Closed-form bounds for a C₂₀H₁₄ hydrocarbon with four hexagons in the Hubbard model

The molecule is C₂₀H₁₄, with the SMILES C=C1C=CC2=CC=C3C=CC4=CC=CC(=C)C4=C3C2=C1. Its 20 carbons, numbered in that order, have one π orbital each, and the 23 bonds are 1–2–…–16, 17–18–19–20, 2–20, 5–19, 8–18, 11–17 and 15–17. The Hamiltonian is H = −t Σ hᵢⱼ + U Σ nᵢ↑nᵢ↓, where hᵢⱼ = Σσ (c†ᵢσ cⱼσ + h.c.) hops along a bond. Here t = 1 and U = 8, so energies are in units of t.

We bracket E₀, the lowest energy of this finite lattice model with 20 π electrons, from the bond graph and its spectrum. Working figures are rounded, while bounds come from interval arithmetic.

Bounds are rounded outwards (lower ones down, upper ones up), and working figures to the nearest. Gaps and percentages come from the printed bounds, and a percentage after “at least” is rounded down.

The graph is bipartite, with the 10 atoms 1, 3, 5, 7, 9, 11, 13, 15, 18 and 20 on one sublattice and 10 on the other, so by Lieb's theorem the ground state has spin 0. Its adjacency matrix A has no zero eigenvalues, and the eigenvalues are ±x, where y = x² solves y¹⁰ − 23y⁹ + 219y⁸ − … + 1 = 0. So x = 2.53076, 2.19685, 1.85865, 1.56827, 1.44127, 1.25243, 1.08884, 0.74277, 0.68421 and 0.06178. Dropping the repulsion gives E₀ ≥ −2Σx ≥ −26.852.

Langer and Mattis's bound splits H − 40 by spin, into two copies of Tσ + 2Σsᵢ(nᵢσ − ½), where Tσ is one spin's hopping and sᵢ = 2nᵢ,−σ − 1 = ±1 is conserved. With s the diagonal matrix of those signs, each is at least −½tr√(A² + 4 − 2(As + sA)). Changing sign on one sublattice reverses only the last term, so by concavity it can be dropped:
E₀ ≥ 40 − tr√(A² + 4) ≈ 40 − 2(3.2256 + 2.9709 + 2.7303 + 2.5415 + 2.4652 + 2.3598 + 2.2772 + 2.1335 + 2.1138 + 2.0010) = −9.6376, and the certified bound is E₀ ≥ −9.638.

Counting closed walks avoids the eigenvalues. From tr A² = 46, Jensen's inequality gives E₀ ≥ 40 − 20√(23/10 + 4) ≥ −10.200. The graph has 23 bonds, 34 two-bond paths, 49 three-bond paths, eight three-armed stars and four 6-cycles, so tr A⁴ = 2×23 + 4×34 = 182 and tr A⁶ = 2×23 + 12×34 + 6×49 + 12×8 + 12×4 = 892. The Gauss rule with these moments of y = x² has nodes at the roots of 127y² − 789y + 659, 0.9944 and 5.2182, with weights 13.8179 and 6.1821. It can only overestimate √(y + 4), whose fourth derivative is negative, so E₀ ≥ −9.651, which recovers 98% of the 0.562 that Jensen lost.

For upper bounds, let the two spins fill the negative levels of −A with opposite staggered potentials ±Δ. At Δ = 3.7, with ω = √(x² + Δ²), each eigenvalue ±x contributes −x²/ω to the hopping energy and Δ/ω to the total staggered moment.

x | eigenvalues | ω | x²/ω | Δ/ω
2.53076 | 2 | 4.4827 | 1.4288 | 0.8254
2.19685 | 2 | 4.3030 | 1.1216 | 0.8599
1.85865 | 2 | 4.1406 | 0.8343 | 0.8936
1.56827 | 2 | 4.0186 | 0.6120 | 0.9207
1.44127 | 2 | 3.9708 | 0.5231 | 0.9318
1.25243 | 2 | 3.9062 | 0.4016 | 0.9472
1.08884 | 2 | 3.8569 | 0.3074 | 0.9593
0.74277 | 2 | 3.7738 | 0.1462 | 0.9804
0.68421 | 2 | 3.7627 | 0.1244 | 0.9833
0.06178 | 2 | 3.7005 | 0.0010 | 0.9999

The hopping energy is −11.0008, and the moment per atom is m = 0.93015. Each atom's double occupancy is (1 − mᵢ²)/4, and uneven moments only lower the total, so this spin-density wave's repulsion is at most 40(1 − m²) ≈ 5.3928, and E₀ ≤ −5.608. A self-consistent unrestricted determinant reaches −5.621, with |n↑ − n↓| = 0.97 (1, 16), 0.94 (3, 4, 6, 7, 9, 10, 12, 13, 14, 20) and 0.91 (2, 5, 8, 11, 15, 17, 18, 19) on the atoms in brackets.

A product of singlets puts the six-electron ground state on the hexagons {2, 3, 4, 5, 19, 20} and {8, 9, 10, 11, 17, 18} (at most −2.0481 each) and the two-electron one on 6–7, 13–14 and 15–16 (4 − √20 = −0.4721 each), and leaves one electron on each of atoms 1 and 12. The other eight bonds average to zero, so E₀ ≤ −5.512.

With the unrestricted determinant, −9.638 ≤ E₀ ≤ −5.621, a gap of 71% of that state's binding energy from separate atoms. A matrix-product state of bond dimension 200 reaches −7.165, so at least 38% of that gap is on the upper side. Redoing the closed-form constructions at other U, with Δ retuned (to 0, the free determinant, for U ≤ 0.5), gives:

U | E₀ ≥ | ≤ spin-density wave | ≤ product of singlets | gap to the best of these
0.5 | −24.620 | −24.351 | −19.847 | 1.1%
1 | −22.689 | −21.855 | −17.886 | 3.8%
2 | −19.445 | −17.078 | −14.527 | 14%
4 | −14.800 | −10.494 | −9.822 | 41%
16 | −5.440 | −2.856 | −2.859 | 90%